Onsager's bound for 72 ions in a quartic trap

72 classical point ions move in three dimensions, each of charge q = 1. A pair at distance r has the energy qq′/r, and the trap gives each particle ρ⁴/4, where ρ is its distance from the centre. Enclose the lowest energy E₀.

Bounds are rounded outwards (lower ones down, upper ones up). Gaps come from the printed bounds.

Onsager's idea is to smear each charge over a ball of radius a. By Newton's theorem that can only lower the repulsions, and it adds the self-energy 3q²/(5a). The result is a charged fluid, whose energy is convex in its density, so it can't lie below the fluid's equilibrium.

Averaging over the ball takes ρ² to ρ² + (3/5)a² and ρ⁴ to ρ⁴ + 2a²ρ² + (3/7)a⁴. With a = 0.54 (the best in a scan by steps of 0.01), a ball in the well W = ρ⁴/4 − 0.2916ρ²/2 thus has the true trap energy minus 0.016399. In equilibrium Gauss's law puts the charge y = ρ²W′ = ρ⁵ − 0.2916ρ³ within ρ, so the fluid runs from ρ = 0.54 to R = 2.37721, where y = 72. Its energy ∫ (y/ρ + W) dy is the rise of 0.694444ρ⁹ − 0.468643ρ⁷ + 0.0765275ρ⁵ between them, which is 1488.40 with the unrounded edges and coefficients. Correcting 72 trap energies, and removing 72 self-energies of 1.1111, gives E₀ ≥ 1409.58. These other radii do worse:
a | coefficient of ρ²/2 | inner edge | outer edge | self-energy | lower bound
0.24 | −0.0576 | 0.24 | 2.357 | 2.5 | 1342.3
0.34 | −0.1156 | 0.34 | 2.362 | 1.7647 | 1387.0
0.44 | −0.1936 | 0.44 | 2.369 | 1.3636 | 1405.0
0.64 | −0.4096 | 0.64 | 2.388 | 0.9375 | 1405.8
0.74 | −0.5476 | 0.74 | 2.4 | 0.8108 | 1396.1
0.94 | −0.8836 | 0.94 | 2.43 | 0.6383 | 1363.7

The best of 300 numerical descents gives 1409.58 ≤ E₀ ≤ 1413.66. Its particles lie at these ρ:
fluid | crystal | 2a | median distance to the nearest particle
0.54–2.38 | 6 at 1.15, 66 at 2.01–2.08 | 1.08 | 0.89

Overlapping balls account for 6.1% of the gap (uncertified, from unrounded values): 192 pairs within 1.08, the closest at 0.87. The rest is the smeared crystal's energy above the fluid's. Relative to the correlation energy, 116.9, by which the crystal undercuts the 1530.51 of a fluid in the true trap, the gap is 3.5%.